Model of an ion on its carrier and first blue sideband with a Kerr term: seventh level of a sector

A doublet (σz = ±1, σ₊ = σ₋† = |↑⟩⟨↓|) couples to an untruncated oscillator a. In units of a's quantum,
H = a†a + 2.5σz + 0.5a†²a² + 1.5(σ₊ + σ₋) + 1.5(a†σ₊ + aσ₋).
Enclose the seventh-lowest eigenvalue E among the states that H connects to |0,↑⟩ (no quanta).

Bounds are rounded outwards (lower ones down, upper ones up). Gaps come from the printed numbers.

aσ₋ annihilates |0,↑⟩, and σ₋ and a†σ₊ alternately generate |0,↑⟩, |0,↓⟩, |1,↑⟩, |1,↓⟩, |2,↑⟩, …. In this chain d(n) = ⟨n|H|n⟩ and β(n) = ⟨n−1|H|n⟩², counting sites from 0.
|j,↑⟩: d(2j) = 0.5j² + 0.5j + 2.5, β(2j) = 2.25j.
|j,↓⟩: d(2j+1) = 0.5j² + 0.5j − 2.5, β(2j+1) = 2.25.
Thus d = 2.5, −2.5, 3.5, −1.5, 5.5, 0.5, 8.5, 3.5, … and β = 0, 2.25, 2.25, 2.25, 4.5, 2.25, 6.75, 2.25, ….

For any weight q > 0, a link can lower the energy by at most qψ(n)² + (β/q)ψ(n−1)², by a completed square. So H ≥ diag R, with R(n) = d(n) − q(n) − β(n+1)/q(n+1) and q(0) = 0. For the tail, q(2j) = 2j and q(2j+1) = 5 give
R(2j) = 0.5j² + 0.5j + 2.5 − 2j − 0.45 = 0.5j² − 1.5j + 2.05,
R(2j+1) = 0.5j² + 0.5j − 2.5 − 5 − 1.125 = 0.5j² + 0.5j − 8.625.
Beyond site 12, R(n) ≥ R(13) = 12.375 ≥ x = 6.207, so there the pivots of H − x, eliminated inwards by p(n) = d(n) − x − β(n+1)/p(n+1), are at least q(n). From q(13) = 5, rounding down:
p(12): 17.293 − 2.25/5 → 16.843
p(11): 6.293 − 13.5/16.843 → 5.491
p(10): 11.293 − 2.25/5.491 → 10.883
p(9): 1.293 − 11.25/10.883 → 0.259
p(8): 6.293 − 2.25/0.259 → −2.395
p(7): −2.707 + 9/2.395 → 1.05
p(6): 2.293 − 2.25/1.05 → 0.15
p(5): −5.707 − 6.75/0.15 → −50.707
p(4): −0.707 + 2.25/50.707 → −0.663
p(3): −7.707 + 4.5/0.663 → −0.92
p(2): −2.707 + 2.25/0.92 → −0.262
p(1): −8.707 + 2.25/0.262 → −0.12
p(0): −3.707 + 2.25/0.12 → 15.043
With six negative pivots, Sylvester's law of inertia allows at most six levels below x, so E ≥ 6.207.

Cutting the chain after site 12 can only raise each level (Ritz). At x = 6.209, rounding up:
p(12): 17.291 → 17.291
p(11): 6.291 − 13.5/17.291 → 5.511
p(10): 11.291 − 2.25/5.511 → 10.883
p(9): 1.291 − 11.25/10.883 → 0.258
p(8): 6.291 − 2.25/0.258 → −2.429
p(7): −2.709 + 9/2.429 → 0.997
p(6): 2.291 − 2.25/0.997 → 0.035
p(5): −5.709 − 6.75/0.035 → −198.566
p(4): −0.709 + 2.25/198.566 → −0.697
p(3): −7.709 + 4.5/0.697 → −1.252
p(2): −2.709 + 2.25/1.252 → −0.911
p(1): −8.709 + 2.25/0.911 → −6.239
p(0): −3.709 + 2.25/6.239 → −3.348
Seven are negative, so E < 6.209.

Likewise, with more digits and enough sites to converge, for levels 1 to 8:
level | uncoupled | lower | upper
1 | −2.5 | −3.3300 | −3.3299
2 | −1.5 | −2.3841 | −2.3840
3 | 0.5 | −0.5494 | −0.5493
4 | 2.5 | 2.3198 | 2.3199
5 | 3.5 | 2.8057 | 2.8058
6 | 3.5 | 4.1924 | 4.1926
7 | 5.5 | 6.2073 | 6.2074
8 | 7.5 | 6.4107 | 6.4108
Levels 7 and 8 stay at least 0.203 apart.

Levels 6 to 8 have the mean spacing D ≈ 1.11. Each row is a separate certificate, whose pivots keep more digits than the worked ones.
last site kept | lower (pivots) | upper (chain cut there) | gap/D | time
6 | −2.7 (tail) | 9.4 | 11 | 2 ms
7 | 1.37 (tail) | 6.41 | 4.5 | 3 ms
9 | 6.12 | 6.41 | 0.26 | 3 ms
10 | 6.204 | 6.239 | 0.032 | 5 ms
12 | 6.20731 | 6.20744 | 1.2e-4 | 4 ms
14 | 6.207386274 | 6.207386330 | 5.0e-8 | 3 ms
(tail): set by the least R further out.

The uncertified eigenvector's largest weights are 83.3% on |4,↓⟩, 7.9% on |5,↑⟩ and 2.9% on |2,↑⟩, with ⟨a†a⟩ ≈ 3.99 and ⟨σz⟩ ≈ −0.715.